Order of two Bloch levels at Γ in a rhombohedral lattice with space group R3̄c

A particle in the infinite continuum has H = −∇² + V, with

V = 1.5 C₁ − C₂
C₁ = cos(3x − 2y − z) − cos(3x − y + z) − cos(2x − 3y − z) + cos(2x + y + z) + cos(x − 3y + z) − cos(x + 2y − z)
C₂ = cos 3x + cos 3y + cos(3x − 3y)

The coordinates are the phases bᵢ·r of the conventional cell's reciprocal basis, so ∇² = ∂x² + ∂x∂y + ∂y² + 0.75∂z², with energies in units of ħ²b₁²/2m. Reciprocal vectors G = (h, j, l) have integer entries with j + l − h divisible by 3, and |G|² = h² + hj + j² + 0.75l².

At Bloch vector k = (0, 0, 0), sector A is even under (x, y, z) → (−x, −x + y, −z + π), and odd under (−y, −x, z + π). Sector B is even under (y, −x + y, −z), and odd under (−x + y, y, z + π). Bound their lowest levels, E_A and E_B, and Δ = E_B − E_A.

Bounds are rounded outwards (lower ones down, upper ones up), and each term in a sum's upper bound is rounded up. Percentages, and bounds on Δ for this V, come from the printed numbers.

Term by term V ≥ −(1.5×6 + 1×3) = −12, and subdividing the cell proves V ≥ v = −7.01.

Sector A has symmetrized waves of kinetic energy 1.75, 3, 4.75, …, of which nine are needed.

function | kinetic energy t | mean square
f₁ = sin(x + z) − sin(y − z) − sin(x − y − z) | 1.75 | 3/2
f₂ = sin(2x − y) − sin(x − 2y) − sin(x + y) | 3 | 3/2
f₃ = sin(2x − z) − sin(2y + z) − sin(2x − 2y + z) | 4.75 | 3/2
f₄ = sin(3x − 2y − z) − sin(3x − y + z) + sin(2x − 3y − z) − sin(2x + y + z) − sin(x − 3y + z) + sin(x + 2y − z) | 7.75 | 3
f₅ = sin(3x − 2y + 2z) + sin(3x − y − 2z) − sin(2x − 3y + 2z) − sin(2x + y − 2z) − sin(x − 3y − 2z) − sin(x + 2y + 2z) | 10 | 3
f₆ = sin(4x − 2y) − sin(2x − 4y) − sin(2x + 2y) | 12 | 3/2
f₇ = sin(4x − 3y + z) − sin(4x − y − z) + sin(3x − 4y + z) − sin(3x + y − z) − sin(x − 4y − z) + sin(x + 3y + z) | 13.75 | 3
f₈ = sin(4x − 3y − 2z) + sin(4x − y + 2z) − sin(3x − 4y − 2z) − sin(3x + y + 2z) − sin(x − 4y + 2z) − sin(x + 3y − 2z) | 16 | 3
f₉ = sin(4x + z) − sin(4y − z) − sin(4x − 4y − z) | 16.75 | 3/2

C₁f₁ = f₂ − (1/2) f₅ + f₆ − (1/2) f₈
C₂f₁ = −(1/2) f₃ − (1/2) f₄ + (1/2) f₇ + (1/2) f₉
Vf₁ = 1.5 f₂ + 0.5 f₃ + 0.5 f₄ − 0.75 f₅ + 1.5 f₆ − 0.5 f₇ − 0.75 f₈ − 0.5 f₉

So f₁ has energy θ = 1.75, and squared couplings (after normalization) w₂ = 1.5² = 2.25, w₃ = 0.5² = 0.25, w₄ = 0.5²×2 = 0.5, w₅ = 0.75²×2 = 1.125, w₆ = 1.5² = 2.25, w₇ = 0.5²×2 = 0.5, w₈ = 0.75²×2 = 1.125 and w₉ = 0.5² = 0.25. W = V − v is nonnegative with mean 7.01 in f₁, so Cauchy–Schwarz gives W ≥ |Wf₁⟩⟨Wf₁|/⟨f₁, Wf₁⟩ (Aronszajn). This rank-one term lifts the lowest level of −∇² + v from −5.26 to at least E, for any E between that and the next level, −4.01, at which Σ w/(t + v − E) ≤ 7.01²/(E + 5.26) − 7.01. At E = −4.08 the left side is 2.25/0.07 + 0.25/1.82 + 0.5/4.82 + 1.125/7.07 + 2.25/9.07 + 0.5/10.82 + 1.125/13.07 + 0.25/13.82 ≤ 32.143 + 0.138 + 0.104 + 0.160 + 0.249 + 0.047 + 0.087 + 0.019 = 32.947 and the right is at least 34.634, so E_A ≥ −4.08. V averages −1 in f₂, so f₁ + u f₂ has energy (1.75 + 3 u + 2 u²)/(1 + u²), and u = −0.92 gives E_A ≤ 0.37.

Sector B starts at t = 1.75, 4.75, 6.75, …, of which seven are needed.

function | t | mean square
g₁ = cos(x + z) + cos(y − z) + cos(x − y − z) | 1.75 | 3/2
g₂ = cos(2x − z) + cos(2y + z) + cos(2x − 2y + z) | 4.75 | 3/2
g₃ = cos(3x − 2y − z) + cos(3x − y + z) + cos(2x − 3y − z) + cos(2x + y + z) + cos(x − 3y + z) + cos(x + 2y − z) | 7.75 | 3
g₄ = cos(3x − 2y + 2z) − cos(3x − y − 2z) − cos(2x − 3y + 2z) + cos(2x + y − 2z) + cos(x − 3y − 2z) − cos(x + 2y + 2z) | 10 | 3
g₅ = cos(4x − 3y + z) + cos(4x − y − z) + cos(3x − 4y + z) + cos(3x + y − z) + cos(x − 4y − z) + cos(x + 3y + z) | 13.75 | 3
g₆ = cos(4x − 3y − 2z) − cos(4x − y + 2z) − cos(3x − 4y − 2z) + cos(3x + y + 2z) + cos(x − 4y + 2z) − cos(x + 3y − 2z) | 16 | 3
g₇ = cos(4x + z) + cos(4y − z) + cos(4x − 4y − z) | 16.75 | 3/2

C₁g₁ = −(1/2) g₄ + (1/2) g₆
C₂g₁ = (1/2) g₂ + (1/2) g₃ + (1/2) g₅ + (1/2) g₇
Vg₁ = −0.5 g₂ − 0.5 g₃ − 0.75 g₄ − 0.5 g₅ + 0.75 g₆ − 0.5 g₇

Here θ = 1.75, and w₂ = 0.5² = 0.25, w₃ = 0.5²×2 = 0.5, w₄ = 0.75²×2 = 1.125, w₅ = 0.5²×2 = 0.5, w₆ = 0.75²×2 = 1.125 and w₇ = 0.5² = 0.25. Now W has mean 7.01, and E = −2.29 lies between −5.26 and −2.26. The sum is 0.25/0.03 + 0.5/3.03 + 1.125/5.28 + 0.5/9.03 + 1.125/11.28 + 0.25/12.03 ≤ 8.334 + 0.166 + 0.214 + 0.056 + 0.100 + 0.021 = 8.891, against 7.01²/2.97 − 7.01 ≥ 9.535, so E_B ≥ −2.29. V averages 0 in g₄, so g₁ + u g₄ has energy (1.75 − 3 u + 20 u²)/(1 + 2 u²), and u = 0.089 gives E_B ≤ 1.62.

So far −2.66 ≤ Δ ≤ 5.7, which leaves the order open. Now let P project on a sector's n functions of least kinetic energy, listed above or not. Ritz's upper bound ignores the rest. Schur's lower bound keeps the couplings to them, but lowers V to −7.01 among them. Aronszajn's lowers W = V + 7.01 ≥ 0 to WP(PWP)⁻¹PW, and also bounds the second level, which Temple's inequality needs.

sector | n | Ritz (upper) | Schur | Aronszajn | Temple | (upper − best lower)/splitting | time
A | 1 | 1.75 | −4.43 | −4.08 | no bound | 379% | 4 ms
A | 3 | 0.27 | −0.66 | −0.48 | no bound | 49% | 4 ms
A | 7 | 0.17 | −0.44 | −0.36 | −3.83 | 34% | 5 ms
A | 17 | −0.177 | −0.203 | −0.201 | −0.392 | 1.6% | 5 ms
A | 38 | −0.1930 | −0.1960 | −0.1959 | −0.2407 | 0.19% | 8 ms
A | 84 | −0.1954705 | −0.1954774 | −0.1954773 | −0.1956902 | 0.00044% | 18 ms
B | 1 | 1.75 | −2.34 | −2.29 | no bound | 262% | 4 ms
B | 3 | 1.67 | 0.03 | 0.21 | no bound | 95% | 4 ms
B | 7 | 1.43 | 1.27 | 1.28 | 0.99 | 9.7% | 4 ms
B | 16 | 1.3481 | 1.3427 | 1.3429 | 1.3109 | 0.34% | 5 ms
B | 37 | 1.34453 | 1.34407 | 1.34408 | 1.33927 | 0.029% | 5 ms
B | 82 | 1.34414767 | 1.34414667 | 1.34414667 | 1.34412556 | 6.5×10⁻⁵% | 14 ms

Hence 1.53961717 ≤ Δ ≤ 1.53962497, and A is lower. Among all the levels at this k (uncertified), E_A is band 2 and E_B is band 7.

First-order perturbation theory gives Δ = 0, missing the splitting. Second order gives 1.75 − 2.25/1.25 − 0.25/3 − 0.5/6 − 1.125/8.25 − 2.25/10.25 − 0.5/12 − 1.125/14.25 − 0.25/15 ≈ −0.710 for A, which is provably too low, by about 33% of |Δ|. For B it gives 1.75 − 0.25/3 − 0.5/6 − 1.125/8.25 − 0.5/12 − 1.125/14.25 − 0.25/15 ≈ 1.310, which is provably too low, by about 2.2% of |Δ|.

With λV in place of V, the two unrounded second-order sums predict Δ ≈ 2.02 λ².

λ | predicted | certified Δ
−1 | 2.02 | [1.28, 1.29]
0.25 | 0.126 | [0.127, 0.128]
0.5 | 0.505 | [0.478, 0.479]
1 | 2.02 | [1.53, 1.54]
2 | 8.08 | [4.03, 4.04]
4 | 32.3 | [5.75, 5.76]